Landau levels with both Rashba and Dresselhaus coupling

An electron in the continuum plane has H = ½π² + 0.4(σ_xπ_y − σ_yπ_x) + 0.3(σ_xπ_x − σ_yπ_y) − 0.125σ_z, with π = p + 0.25(−y, x) for a field B = 0.5, Pauli matrices σ and ħ = m = e = 1. With n the Landau index, the parity (−1)ⁿσ_z is conserved. Enclose E, the second Landau level of parity −1.

Bounds, including intermediate ones, are rounded outwards (lower ones down, upper ones up). Relative gaps and percentages come from the printed numbers.

The state (n, σ_z) has energy ½(n + ½) − 0.125σ_z. The Rashba term joins (n, ↑) to (n + 1, ↓), with the squared element 2·0.5·0.4²(n + 1) = 0.16(n + 1). The Dresselhaus term joins (n, ↓) to (n + 1, ↑), with 0.09(n + 1). The sector is a chain with energies aᵢ and bonds bᵢ from i to i + 1:
i | n, spin | aᵢ | bᵢ²
0 | 0, ↓ | 0.375 | 0.09
1 | 1, ↑ | 0.625 | 0.32
2 | 2, ↓ | 1.375 | 0.27
3 | 3, ↑ | 1.625 | 0.64
4 | 4, ↓ | 2.375 | 0.45
5 | 5, ↑ | 2.625 | 0.96
6 | 6, ↓ | 3.375 | 0.63
7 | 7, ↑ | 3.625 | 1.28
8 | 8, ↓ | 4.375 | 0.81
9 | 9, ↑ | 4.625 | 1.6
10 | 10, ↓ | 5.375 | 0.99
11 | 11, ↑ | 5.625 | 1.92

Cutting the chain gives upper bounds. For lower bounds, Cauchy–Schwarz trades each bond b of the tail for shifts −w and −b²/w of its two sites. If the tail then stays above ε, there are at most as many levels below ε as negative pivots dᵢ = aᵢ − ε − bᵢ²/dᵢ₊₁.

Keep 5 sites, with w alternating between 0.27 and 0.38 from b₄ on. Site 5 becomes 2.625 − 0.38 − 0.45/0.27 ≥ 0.5783, and site 6 becomes 3.375 − 0.27 − 0.96/0.38 ≥ 0.5786. Every two sites these rise by 0.33 and 0.16. At ε = 0.5258:
  d₄ = 1.8492 − 0.27 ≈ 1.5792
  d₃ = 1.0992 − 0.64/1.5792 ≈ 0.693932
  d₂ = 0.8492 − 0.27/0.693932 ≈ 0.460113
  d₁ = 0.0992 − 0.32/0.460113 ≈ −0.59628
  d₀ = −0.1508 + 0.09/0.59628 ≈ 0.00014
With one negative pivot, E ≥ 0.5258. The plain cut at ε = 0.5322 has
  d₄ = 1.8428
  d₃ = 1.0928 − 0.64/1.8428 ≈ 0.7455
  d₂ = 0.8428 − 0.27/0.7455 ≈ 0.4806
  d₁ = 0.0928 − 0.32/0.4806 ≈ −0.573
  d₀ = −0.1572 + 0.09/0.573 ≈ −0.00013
With two negative pivots, E ≤ 0.5322.

Keep 10 sites, with w alternating between 0.35 and 0.21 from b₉ on. Site 10 becomes 5.375 − 0.21 − 1.6/0.35 ≥ 0.593571428, and site 11 becomes 5.625 − 0.35 − 0.99/0.21 ≥ 0.560714285. Every two sites these rise by 0.086 and 0.14. At ε = 0.526164167:
  d₉ = 4.098835833 − 0.35 ≈ 3.74883583
  d₈ = 3.848835833 − 0.81/3.74883583 ≈ 3.632768756
  d₇ = 3.098835833 − 1.28/3.632768756 ≈ 2.746487504
  d₆ = 2.848835833 − 0.63/2.746487504 ≈ 2.6194519385
  d₅ = 2.098835833 − 0.96/2.6194519385 ≈ 1.7323469557
  d₄ = 1.848835833 − 0.45/1.7323469557 ≈ 1.589072626
  d₃ = 1.098835833 − 0.64/1.589072626 ≈ 0.696085204
  d₂ = 0.848835833 − 0.27/0.696085204 ≈ 0.460952283
  d₁ = 0.098835833 − 0.32/0.460952283 ≈ −0.5953791906
  d₀ = −0.151164167 + 0.09/0.5953791906 ≈ 0.0000000010
With one negative pivot, E ≥ 0.526164167. The plain cut at ε = 0.526164256 has
  d₉ = 4.098835744
  d₈ = 3.848835744 − 0.81/4.0988357 ≈ 3.65121865
  d₇ = 3.098835744 − 1.28/3.65121865 ≈ 2.748267859
  d₆ = 2.848835744 − 0.63/2.748267859 ≈ 2.6196004466
  d₅ = 2.098835744 − 0.96/2.6196004466 ≈ 1.7323676434
  d₄ = 1.848835744 − 0.45/1.7323676434 ≈ 1.589075639547
  d₃ = 1.098835744 − 0.64/1.589075639547 ≈ 0.696085878561
  d₂ = 0.848835744 − 0.27/0.696085878561 ≈ 0.460952569932
  d₁ = 0.098835744 − 0.32/0.460952569932 ≈ −0.59537884742
  d₀ = −0.151164256 + 0.09/0.59537884742 ≈ −0.00000000085
With two negative pivots, E ≤ 0.526164256.

In exact arithmetic, with gaps relative to the cyclotron energy 0.5:
sites | first w | lower | upper | relative gap | seconds
2 | 0.62 | 0.40 | 0.83 | 0.86 | 0.03
3 | 0.41 | 0.516 | 0.604 | 0.18 | 0.04
4 | 0.41 | 0.525 | 0.557 | 0.064 | 0.04
5 | 0.27 | 0.5258 | 0.5322 | 0.013 | 0.05
6 | 0.37 | 0.5261 | 0.5274 | 0.0026 | 0.04
8 | 0.36 | 0.526163 | 0.526180 | 3.4e-5 | 0.04
10 | 0.35 | 0.526164167 | 0.526164256 | 1.8e-7 | 0.04
12 | 0.35 | 0.52616416896 | 0.52616416927 | 6.2e-10 | 0.04

The eigenstate's weights on sites 0 to 9 are about 0.5228, 0.1328, 0.1999, 0.1114, 0.0282, 0.0042, 5.9e-4, 4.9e-5, 4.8e-6 and 2.8e-7 (uncertified). They give ⟨σ_z⟩ ≈ −0.503. Second-order perturbation theory from site 1 gives 0.625 + 0.09/0.25 − 0.32/0.75 ≈ 0.5583, which is above the best upper bound by 6.4% of 0.5.

The first three levels of each parity:
parity | level | lower | upper
+1 | 1 | −0.08369 | −0.08368
+1 | 2 | 0.48034 | 0.48035
+1 | 3 | 1.07525 | 1.07526
−1 | 1 | 0.05486 | 0.05487
−1 | 2 | 0.52616 | 0.52617
−1 | 3 | 0.93198 | 0.93199
The ground level has parity +1, and the first gap lies between 0.13854 and 0.13856, against 0.25 without spin–orbit coupling.